Completing the square for a cosh-type well on the line

(a) A particle on the line has H = −d²/dx² + V with V = cosh⁴x + 2 sech²x − 36 sech⁴x (ħ²/2m = 1). E₀ is its lowest energy. Bound E₀ from below by factorizing H, and from above by a trial state.
(b) As in (a), with V = cosh⁴x + 6 sech²x − 36 sech⁴x.
(c) As in (a), with V = cosh⁴x + 16 sech²x − 36 sech⁴x.

Bounds are rounded outwards (lower ones down, upper ones up). Gaps, and the percentages by which bounds miss, come from the rounded numbers as printed.

(a) The ground state has no node, so work among even states. Put y = sech²x ∈ (0, 1], so that y′ = −2y tanh x, tanh²x = 1 − y and V = 1/y² + 2y − 36y².

For real W(x), integrating ‖ψ′ + Wψ‖² by parts gives H = A†A + U, with A = d/dx + W and U = V + W′ − W². As A†A ≥ 0, E₀ ≥ inf U, and a number lies under U if the difference can be written with no negative term.

With W = a tanh x, U = 1/y² − a² + (a² + a + 2)y − 36y², and inf U is largest near a = 7.08. For W = 7 tanh x,
  W′ = 7y and W² = 49 − 49y
  U = 1/y² − 49 + 58y − 36y²
  y²(U + 26) = 1 − 23y² + 58y³ − 36y⁴ = (1 − y)[36y(y − 2/5)² + (34/5)(y − 7/20)² + 167/1000] ≥ 0
so E₀ ≥ −26.

Upper bound. The mean energy of any trial state is at least E₀. The state ψ = (sech x)^a has ⟨yⁿ⁺¹⟩/⟨yⁿ⟩ = 2(a + n)/(2a + 2n + 1), and kinetic energy a²/(2a + 1). So ⟨H⟩ = a²/(2a + 1) + (2a − 1)(2a − 3)/(4(a − 1)(a − 2)) + 4a/(2a + 1) − 144a(a + 1)/((2a + 1)(2a + 3)), which has a minimum near a = 7.42, and a = 15/2 gives E₀ ≤ 225/64 + 168/143 + 15/8 − 255/8 < −25.3095.

So −26.0000 ≤ E₀ ≤ −25.3095, a gap of 9.0% of the zero-point energy (7.69). Numerically (uncertified) E₀ ≈ −25.31168. On the same scale the lower bound misses it by 9.0%, and the upper by 0.028%. In the numerical state, ⟨A†A⟩ makes up 2% of E₀ + 26 and ⟨U + 26⟩ the other 98%.

(b) Put y = sech²x ∈ (0, 1], so that y′ = −2y tanh x, tanh²x = 1 − y and V = 1/y² + 6y − 36y².

With W = a tanh x, U = 1/y² − a² + (a² + a + 6)y − 36y², and inf U is largest near a = 6.81. For W = (27/4) tanh x,
  W′ = 27y/4 and W² = 729/16 − 729y/16
  U = 1/y² − 729/16 + 933y/16 − 36y²
  y²(U + 89/4) = 1 − 373y²/16 + 933y³/16 − 36y⁴ = (1 − y)[(y − 2/5)²(479/80 + 36y) + 21/500 + 3y/100 + y²/2] ≥ 0
so E₀ ≥ −89/4 = −22.25.

Upper bound. The state ψ = (sech x)^a has ⟨yⁿ⁺¹⟩/⟨yⁿ⟩ = 2(a + n)/(2a + 2n + 1), and kinetic energy a²/(2a + 1). So ⟨H⟩ = a²/(2a + 1) + (2a − 1)(2a − 3)/(4(a − 1)(a − 2)) + 12a/(2a + 1) − 144a(a + 1)/((2a + 1)(2a + 3)), which has a minimum near a = 7.15, and a = 7 gives E₀ ≤ 49/15 + 143/120 + 28/5 − 2688/85 = −43993/2040 < −21.565.

So −22.250 ≤ E₀ ≤ −21.565, a gap of 9.2% of the zero-point energy (7.43). Numerically (uncertified) E₀ ≈ −21.5687. On the same scale the lower bound misses it by 9.2%, and the upper by 0.050%. In the numerical state, ⟨A†A⟩ makes up 2% of E₀ + 89/4 and ⟨U + 89/4⟩ the other 98%.

(c) Put y = sech²x ∈ (0, 1], so that y′ = −2y tanh x, tanh²x = 1 − y and V = 1/y² + 16y − 36y².

With W = ay tanh x, U = 1/y² + (16 − 2a)y + (−a² + 3a − 36)y² + a²y³, and inf U is largest near a = 6.40. For W = (20y/3) tanh x,
  W′ = 20y² − 40y/3 and W² = 400y²/9 − 400y³/9
  U = 1/y² + 8y/3 − 544y²/9 + 400y³/9
  y²(U + 13) = 1 + 13y² + 8y³/3 − 544y⁴/9 + 400y⁵/9 = (y − 9/10)²(13/25 + 28y/15 + 176y²/9 + 400y³/9) + (1447/2500 − 72y/125) ≥ 0
so E₀ ≥ −13.

With W = (a + by) tanh x, U = 1/y² − a² + (a² − 2ab + a − 2b + 16)y + (2ab − b² + 3b − 36)y² + b²y³, and inf U is largest near a = 4.78 and b = 1.95. For W = (239/50 + 39y/20) tanh x,
  W′ = 22y/25 + 117y²/20 and W² = 57121/2500 − 2629y/625 − 29679y²/2000 − 1521y³/400
  U = 1/y² − 57121/2500 + 13179y/625 − 30621y²/2000 + 1521y³/400
  y²(U + 1227/100) = 1 − 13223y²/1250 + 13179y³/625 − 30621y⁴/2000 + 1521y⁵/400 = (1 − y)[(y − 4/5)²[y(678/125 − 1521y/400) + 1917/1250] + (289/15625 − 11y/625)] ≥ 0
so E₀ ≥ −1227/100 = −12.27.

Upper bound. The state ψ = (sech x)^a has ⟨yⁿ⁺¹⟩/⟨yⁿ⟩ = 2(a + n)/(2a + 2n + 1), and kinetic energy a²/(2a + 1). So ⟨H⟩ = a²/(2a + 1) + (2a − 1)(2a − 3)/(4(a − 1)(a − 2)) + 32a/(2a + 1) − 144a(a + 1)/((2a + 1)(2a + 3)), which has a minimum near a = 6.43, and a = 13/2 gives E₀ ≤ 169/56 + 40/33 + 104/7 − 1755/56 = −11321/924 < −12.2521.

A more flexible state does better. Take ψ = (1 + 3y)φ with φ = sech⁵x, so that ψ′/φ = (−5 − 21y) tanh x. Averaging over the normalized φ², ⟨yⁿ⁺¹⟩/⟨yⁿ⟩ = 2(n + 5)/(2n + 11), so ⟨1/y²⟩ = 21/16, ⟨1/y⟩ = 9/8, ⟨y⟩ = 10/11, ⟨y²⟩ = 120/143, ⟨y³⟩ = 112/143 and ⟨y⁴⟩ = 1792/2431. Then
  norm = ⟨1 + 6y + 9y²⟩ = 1 + 60/11 + 1080/143 = 2003/143
  kinetic = ⟨25 + 185y + 231y² − 441y³⟩ = 25 + 1850/11 + 2520/13 − 49392/143 = 5953/143
  potential = ⟨1/y² + 6/y + 9 + 16y + 60y² − 72y³ − 324y⁴⟩ = 21/16 + 27/4 + 9 + 160/11 + 7200/143 − 8064/143 − 580608/2431 = −638101/2992
and E₀ ≤ (5953/143 − 638101/2992)/(2003/143) < −12.2538.

So −12.2700 ≤ E₀ ≤ −12.2538, a gap of 0.24% of the zero-point energy (6.74). Numerically (uncertified) E₀ ≈ −12.25522. On the same scale the lower bounds −13.0000 and −12.2700 miss it by 11% and 0.22%, and the upper bounds −12.2521 and −12.2538 by 0.046% and 0.021%. In the numerical state, and for the last W, ⟨A†A⟩ makes up 8% of E₀ + 1227/100 and ⟨U + 1227/100⟩ the other 92%.